Bounds on ground-state correlations in the Hubbard model on the chain of edge-sharing hexagons at n = 3/4

Spin-½ electrons move on an infinite one-dimensional lattice with sites A, B, C and D in each cell. Each cell's bonds, with the far end's cell offset in brackets, are of two types:
  α (legs): A–B, C–D, B–A(1), D–C(1)
  β (rungs): A–C
Coordination numbers are 3 for A and C, and 2 for B and D.

  H = −Σ_bonds t T_ij + Σ_sites U d_i,

with T_ij = Σ_σ (c†_iσ c_jσ + h.c.), n_i = n_i↑ + n_i↓ and d_i = n_i↑ n_i↓. Here t = 1 and U = 8. There are n = 3/4 electrons per site, or 3 per cell, and e is the ground-state energy per site. What can be proved about ⟨d(A0)⟩ and ⟨S(A0)·S(B0)⟩, with S_i the spin at i, and about other local means, in any ground state averaged over the translations and point symmetries of H? Sites are named by position, so B1 is site B of cell 1.

Bounds and proved ranges are rounded outwards (lower ends down, upper ends up). Percentages and ratios come from the printed numbers.

Averaging also over spin rotations changes none of the means bounded here. The state's expectation values (moments) have the given density, and obey four more kinds of constraint. Minimizing and maximizing a mean over all symmetric moments that do so is a semidefinite program, whose dual certifies the range.

Positivity: ⟨O†O⟩ ≥ 0 for every O on one bond, and for all linear combinations of the following. Operators are taken from windows: those of radius 0 to 4, counted in bonds, around the site B0 hold 1, 3, 7, 12 and 16 sites. The largest supplies c_i; b_i. That of radius 2 supplies S_i; {n_i, n_i²}; c_i c_i; c†_i c_j; c_i c_j; ñ_i c_j; S_i c_j; c†_i c_j c_j; S_i S_j. Here a pair i, j is a bond; ñ_i = n_i − 1; b_iσ = (2n_i,−σ − 1)c_iσ. Adjoints and all spin components are included. These involve 707 moments and give e ≥ −0.8462.

Energy: a ground state lies below every trial state. Uncorrelated sites, filled at random so as to minimize just the on-site terms, have energy 0. A Hartree–Fock state in a doubled cell (local spins up to 0.40, hardly any net spin) gives e ≤ −0.5640. Matrix-product states of bond dimension 16, 40 and 100 give e ≤ −0.7112, −0.7351 and −0.7415. So the moments' energy is held below −0.7415.

Stationarity: ⟨[H, O]⟩ = 0 for every number-conserving O. A search among O of low degree gave 37 independent equations with no new moments, raising the bound to −0.8402. Of four simple examples, the three most violated without stationarity follow. We write P_ij = c†_i↑ c†_i↓ c_j↓ c_j↑ + h.c., X_ij = Σ_σ (c†_iσ c_jσ + h.c.) n_i,−σ, Y_ij = Σ_σ (c†_iσ c_jσ + h.c.)(n_i,−σ − n_j,−σ)², S_ij = ½ c†_i σ c_j + h.c. (σ being the Pauli matrices) and R_kij = c†_k↑ c†_k↓ (c_i↓ c_j↑ + c_j↓ c_i↑) + h.c.
O = Σ_σ n_i,−σ c†_iσ c_jσ − h.c., with i = A1, j = B1, gives after merging equivalent terms
  4⟨d(A1)⟩ − ⟨n(A1) n(B1)⟩ + 4⟨S(A1)·S(B1)⟩ + 2⟨P(A1,B1)⟩ + 4⟨X(A1,B1)⟩ − 4⟨X(B1,A1)⟩ + 4⟨Y(A1,B1)⟩ + ⟨X(A1,A2)⟩ − 0.5⟨n(A1) T(B1,C1)⟩ + 2⟨S(A1)·S(B1,C1)⟩ + ⟨R(A1,B1,C1)⟩ − 0.5⟨n(A1) T(B0,B1)⟩ + 2⟨S(A1)·S(B0,B1)⟩ + ⟨R(A1,B0,B1)⟩ = 0.
From the best trial state's unrounded means these terms are about 0.1286, −0.5045, −0.5882, 0.0447, 0.8078, −0.5746, 1.3018, 0.0162, −0.0152, −0.3709, 0.0999, −0.0788, −0.3938 and 0.1166, with sum −0.0104. Without stationarity, the moments found at the lowest and highest ⟨d(A0)⟩ make it −1.94 and 1.69.
O = Σ_σ c†_iσ c_jσ − h.c., with i = B1, j = A1, gives after merging equivalent terms
  −2⟨n(A1)⟩ + 2⟨n(B1)⟩ − 8⟨X(A1,B1)⟩ + 8⟨X(B1,A1)⟩ + ⟨T(B1,C1)⟩ − ⟨T(A1,A2)⟩ + ⟨T(B0,B1)⟩ = 0.
From the best trial state's unrounded means these terms are about −1.50, 1.50, −1.62, 1.15, 0.17, −0.01 and 0.31, which cancel to two decimals. Without stationarity, the moments found at the lowest and highest ⟨d(A0)⟩ make it 1.79 and −1.77.
O = Σ_σ n_i,−σ c†_iσ c_jσ − h.c., with i = C0, j = A0, gives after merging equivalent terms
  4⟨d(A0)⟩ − ⟨n(A0) n(C0)⟩ + 4⟨S(A0)·S(C0)⟩ + 2⟨P(A0,C0)⟩ + 4⟨Y(A0,C0)⟩ + 2⟨X(A0,D0)⟩ − ⟨n(C0) T(A0,D0)⟩ + 4⟨S(C0)·S(A0,D0)⟩ + 2⟨R(C0,A0,D0)⟩ = 0.
From the best trial state's unrounded means these terms are about 0.13, −0.51, −0.70, 0.05, 1.51, 0.09, −0.03, −0.74 and 0.20, which cancel to two decimals. Without stationarity, the moments found at the lowest and highest ⟨d(A0)⟩ make it −1.14 and 1.43.

Stability: the state is a ground state of H − μN for some chemical potential μ, so ⟨O†[H − μN, O]⟩ ≥ 0. This is imposed for linear combinations of one-site operators from the window of radius 2. Since μ is unknown, they have to conserve N. For Hermitian O it is the sum rule ⟨[O, [H, O]]⟩ ≥ 0:
  O = d(A0) gives 2⟨X(A0,B0)⟩ + ⟨X(A0,C0)⟩ ≥ 0;
  O = n(A0) gives 2⟨T(A0,B0)⟩ + ⟨T(A0,C0)⟩ ≥ 0.

The table has the proved ranges as constraints are added, and then as some are weakened again.
constraints | ⟨d(A0)⟩ | ⟨S(A0)·S(B0)⟩ | seconds
single bonds and energy | 0.0000 to 0.2615 | −0.538 to 0.103 | 0.1
positivity and energy | 0.0002 to 0.0899 | −0.286 to 0.024 | 3
+ stationarity | 0.0113 to 0.0592 | −0.279 to 0.018 | 3
+ stability | 0.0113 to 0.0592 | −0.279 to 0.018 | 3
all four, with the mean-field ceiling −0.5640 | 0.0001 to 0.1004 | −0.309 to 0.131 | 3
no energy ceiling | 0.0000 to 0.5280 | −0.340 to 0.188 | 3
no energy ceiling and no stability | 0.0000 to 0.6948 | −0.341 to 0.188 | 3
For ⟨d(A0)⟩, stationarity narrows the range by 47%. With no ceiling it is 11 times as wide, and there stability cuts 24% of the range. For ⟨S(A0)·S(B0)⟩, stationarity narrows the range by 4.2%. With no ceiling it is 1.8 times as wide.

With all constraints, the proved ranges are these, beside uncertified values.
mean | bonds apart | proved range | best trial state | mean field
⟨n(B0)⟩ | 0 | 0.658 to 0.864 | 0.748 | 0.830
⟨n(A0)⟩ | 0 | 0.636 to 0.842 | 0.752 | 0.670
⟨d(A0)⟩ | 0 | 0.0113 to 0.0592 | 0.0322 | 0.0240
⟨d(B0)⟩ | 0 | 0.004 to 0.044 | 0.015 | 0.013
⟨T(A0,C0)⟩ | 1 | 0.100 to 1.045 | 0.779 | 0.655
⟨T(A0,B0)⟩ | 1 | 0.604 to 0.940 | 0.737 | 0.547
⟨T(B0,C0)⟩ | 2 | −0.178 to 0.363 | 0.174 | −0.093
⟨T(A0,A1)⟩ | 2 | −0.389 to 0.567 | 0.009 | 0.048
⟨S(A0)·S(B0)⟩ | 1 | −0.279 to 0.018 | −0.147 | −0.024
⟨S(A0)·S(C0)⟩ | 1 | −0.408 to 0.139 | −0.176 | 0.059
⟨S(B0)·S(C0)⟩ | 2 | −0.388 to 0.250 | −0.004 | 0.003
⟨S(B0)·S(B1)⟩ | 2 | −0.484 to 0.250 | −0.093 | −0.159
⟨n(A0) n(C0)⟩ | 1 | 0.240 to 0.712 | 0.510 | 0.352
⟨n(A0) n(B0)⟩ | 1 | 0.434 to 0.574 | 0.504 | 0.501
⟨P(A0,C0)⟩ | 1 | −0.050 to 0.087 | 0.027 | 0.010
⟨P(A0,B0)⟩ | 1 | −0.004 to 0.057 | 0.022 | 0.020

The sign of the spin correlation is left open for ⟨S(A0)·S(B0)⟩, ⟨S(A0)·S(C0)⟩, ⟨S(B0)·S(C0)⟩ and ⟨S(B0)·S(B1)⟩. The ranges exclude the mean-field value of ⟨T(A0,B0)⟩. The energy itself is known to 13% of the 0.7415 gained over the uncorrelated sites: −0.8402 ≤ e ≤ −0.7415.